Order of two Bloch levels at M in a tetragonal lattice with space group P4cc

A particle in the infinite continuum has H = −∇² + V, with

V = 0.2 C₁ + 0.6 C₂ − 0.3 C₃ − 0.3 C₄
C₁ = cos x + cos y
C₂ = cos x cos y
C₃ = cos x sin 2z + cos y sin 2z
C₄ = sin 2x sin y cos z − sin x sin 2y cos z

The coordinates are the phases bᵢ·r of the cell's reciprocal basis, so ∇² = ∂x² + ∂y² + 0.75∂z², with energies in units of ħ²b₁²/2m. Reciprocal vectors G = (h, j, l) have integer entries, and |G|² = h² + j² + 0.75l².

At Bloch vector k = (1/2, 1/2, 0), sector A is even under (x, y, z) → (−x, y, z + π) and (y, x, z + π). Sector B is even under (x, −y, z + π), and odd under (−x, y, z + π). Bound their lowest levels, E_A and E_B, and Δ = E_B − E_A.

Bounds are rounded outwards (lower ones down, upper ones up), and each term in a sum's upper bound is rounded up. Percentages, and bounds on Δ for this V, come from the printed numbers.

Term by term V ≥ −(0.2×2 + 0.6×1 + 0.3×2 + 0.3×2) = −2.2, and subdividing the cell proves V ≥ v = −0.751.

Sector A has symmetrized waves of kinetic energy 0.5, 2.5, 3.25, …, of which eight are needed.

function | kinetic energy t | mean square
f₁ = cos(x/2) cos(y/2) | 0.5 | 1/4
f₂ = cos(3x/2) cos(y/2) + cos(x/2) cos(3y/2) | 2.5 | 1/2
f₃ = sin(3x/2) sin(y/2) cos z − sin(x/2) sin(3y/2) cos z | 3.25 | 1/4
f₄ = cos(x/2) cos(y/2) sin 2z | 3.5 | 1/8
f₅ = cos(3x/2) cos(3y/2) | 4.5 | 1/4
f₆ = cos(3x/2) cos(y/2) sin 2z + cos(x/2) cos(3y/2) sin 2z | 5.5 | 1/4
f₇ = sin(5x/2) sin(y/2) cos z − sin(x/2) sin(5y/2) cos z | 7.25 | 1/4
f₈ = sin(5x/2) sin(3y/2) cos z − sin(3x/2) sin(5y/2) cos z | 9.25 | 1/4

C₁f₁ = f₁ + (1/2) f₂
C₂f₁ = (1/4) f₁ + (1/4) f₂ + (1/4) f₅
C₃f₁ = f₄ + (1/2) f₆
C₄f₁ = (1/4) f₃ + (1/4) f₇ + (1/4) f₈
Vf₁ = 0.35 f₁ + 0.25 f₂ − 0.075 f₃ − 0.3 f₄ + 0.15 f₅ − 0.15 f₆ − 0.075 f₇ − 0.075 f₈

So f₁ has energy θ = 0.5 + 0.35 = 0.85, and squared couplings (after normalization) w₂ = 0.25²×2 = 0.125, w₃ = 0.075² = 0.005625, w₄ = 0.3²/2 = 0.045, w₅ = 0.15² = 0.0225, w₆ = 0.15² = 0.0225, w₇ = 0.075² = 0.005625 and w₈ = 0.075² = 0.005625. Orthogonal to f₁, H ≥ t + v ≥ 2.5 − 0.751 = 1.749. By the Schur complement, any E below 1.749 with Σ w/(t + v − E) ≤ θ − E is a lower bound. At E = 0.68 the sum is 0.125/1.069 + 0.005625/1.819 + 0.045/2.069 + 0.0225/3.069 + 0.0225/4.069 + 0.005625/5.819 + 0.005625/7.819 ≤ 0.117 + 0.004 + 0.022 + 0.008 + 0.006 + 0.001 + 0.001 = 0.159, and θ − E = 0.17, so E_A ≥ 0.68. Temple's inequality, with variance Σw = 0.231875 and the second level at least 1.749, gives 0.85 − 0.231875/0.899 ≥ 0.59. V averages 0.25 in f₂, so f₁ + u f₂ has energy (0.85 + u + 5.5 u²)/(1 + 2 u²), and u = −0.13 gives E_A ≤ 0.79.

Sector B starts at t = 0.5, 1.25, 1.25, …, of which 13 are needed.

function | t | mean square
g₁ = sin(x/2) cos(y/2) | 0.5 | 1/4
g₂ = sin(3x/2) cos(y/2) | 2.5 | 1/4
g₃ = sin(x/2) cos(3y/2) | 2.5 | 1/4
g₄ = cos(3x/2) sin(y/2) cos z | 3.25 | 1/8
g₅ = cos(x/2) sin(3y/2) cos z | 3.25 | 1/8
g₆ = sin(3x/2) cos(3y/2) | 4.5 | 1/4
g₇ = cos(3x/2) sin(3y/2) cos z | 5.25 | 1/8
g₈ = sin(3x/2) cos(y/2) sin 2z | 5.5 | 1/8
g₉ = sin(x/2) cos(3y/2) sin 2z | 5.5 | 1/8
g₁₀ = cos(5x/2) sin(y/2) cos z | 7.25 | 1/8
g₁₁ = cos(x/2) sin(5y/2) cos z | 7.25 | 1/8
g₁₂ = cos(5x/2) sin(3y/2) cos z | 9.25 | 1/8
g₁₃ = cos(3x/2) sin(5y/2) cos z | 9.25 | 1/8

C₁g₁ = (1/2) g₂ + (1/2) g₃
C₂g₁ = −(1/4) g₁ + (1/4) g₂ − (1/4) g₃ + (1/4) g₆
C₃g₁ = (1/2) g₈ + (1/2) g₉
C₄g₁ = (1/4) g₄ − (1/4) g₅ + (1/2) g₇ − (1/4) g₁₀ − (1/4) g₁₁ − (1/4) g₁₂ + (1/4) g₁₃
Vg₁ = −0.15 g₁ + 0.25 g₂ − 0.05 g₃ − 0.075 g₄ + 0.075 g₅ + 0.15 g₆ − 0.15 g₇ − 0.15 g₈ − 0.15 g₉ + 0.075 g₁₀ + 0.075 g₁₁ + 0.075 g₁₂ − 0.075 g₁₃

Here θ = 0.5 − 0.15 = 0.35, and w₂ = 0.25² = 0.0625, w₃ = 0.05² = 0.0025, w₄ = 0.075²/2 = 0.0028125, w₅ = 0.075²/2 = 0.0028125, w₆ = 0.15² = 0.0225, w₇ = 0.15²/2 = 0.01125, w₈ = 0.15²/2 = 0.01125, w₉ = 0.15²/2 = 0.01125, w₁₀ = 0.075²/2 = 0.0028125, w₁₁ = 0.075²/2 = 0.0028125, w₁₂ = 0.075²/2 = 0.0028125 and w₁₃ = 0.075²/2 = 0.0028125. E must stay below 1.25 − 0.751 = 0.499. At E = 0.286 the sum is 0.065/1.463 + 0.005625/2.213 + 0.0225/3.463 + 0.01125/4.213 + 0.0225/4.463 + 0.005625/6.213 + 0.005625/8.213 ≤ 0.0445 + 0.0026 + 0.0065 + 0.0027 + 0.0051 + 0.0010 + 0.0007 = 0.0631, and θ − E = 0.064, so E_B ≥ 0.286. Temple's inequality, with variance Σw = 0.138125, gives 0.35 − 0.138125/0.149 ≥ −0.578. V averages 0.1 in g₂, so g₁ + u g₂ has energy (0.35 + 0.5 u + 2.6 u²)/(1 + u²), and u = −0.11 gives E_B ≤ 0.323.

So far −0.504 ≤ Δ ≤ −0.357, which already puts B lower. Now let P project on a sector's n functions of least kinetic energy, listed above or not. Ritz's upper bound ignores the rest. Schur's lower bound keeps the couplings to them, but lowers V to −0.751 among them. Aronszajn's lowers W = V + 0.751 ≥ 0 to WP(PWP)⁻¹PW, and also bounds the second level, which Temple's inequality needs.

sector | n | Ritz (upper) | Schur | Aronszajn | Temple | (upper − best lower)/splitting | time
A | 1 | 0.85 | 0.69 | 0.71 | 0.63 | 31% | 5 ms
A | 4 | 0.783 | 0.753 | 0.754 | 0.737 | 6.4% | 5 ms
A | 9 | 0.7655 | 0.7622 | 0.7623 | 0.7552 | 0.70% | 5 ms
A | 21 | 0.762714 | 0.762668 | 0.762668 | 0.762428 | 0.010% | 7 ms
A | 49 | 0.7626735 | 0.7626717 | 0.7626717 | 0.7626576 | 0.00039% | 13 ms
B | 1 | 0.350 | 0.287 | 0.292 | −0.578 | 13% | 4 ms
B | 3 | 0.350 | 0.287 | 0.292 | 0.144 | 13% | 5 ms
B | 9 | 0.319 | 0.303 | 0.304 | 0.231 | 3.3% | 6 ms
B | 20 | 0.3079 | 0.3060 | 0.3060 | 0.2897 | 0.42% | 8 ms
B | 44 | 0.306259 | 0.306225 | 0.306225 | 0.305699 | 0.0074% | 15 ms
B | 107 | 0.30622790 | 0.30622745 | 0.30622745 | 0.30621520 | 9.9×10⁻⁵% | 45 ms

Hence −0.45644605 ≤ Δ ≤ −0.45644380, and B is lower. Among all the levels at this k (uncertified), E_A is band 4 and E_B is shared by bands 1 and 2.

First-order perturbation theory gives Δ = −0.5. Second order gives 0.85 − 0.125/2 − 0.005625/2.75 − 0.045/3 − 0.0225/4 − 0.0225/5 − 0.005625/6.75 − 0.005625/8.75 ≈ 0.75885 for A, which is provably too low, by about 0.84% of |Δ|. For B it gives 0.35 − 0.065/2 − 0.005625/2.75 − 0.0225/4 − 0.01125/4.75 − 0.0225/5 − 0.005625/6.75 − 0.005625/8.75 ≈ 0.30148, which is provably too low, by about 1.0% of |Δ|.

By Hellmann–Feynman, ⟨C⟩ is a level's slope in that term's amplitude. The means in the converged states are uncertified, and the last column is proved.

term | mean in f₁ | in state A | in g₁ | in state B | Δ without the term
C₁ | 1 | 0.75 | 0 | −0.07 | [−0.289, −0.288]
C₂ | 1/4 | 0.11 | −1/4 | −0.33 | [−0.189, −0.188]
C₃ | 0 | 0.09 | 0 | 0.02 | [−0.467, −0.466]
C₄ | 0 | 0.04 | 0 | 0.04 | [−0.457, −0.456]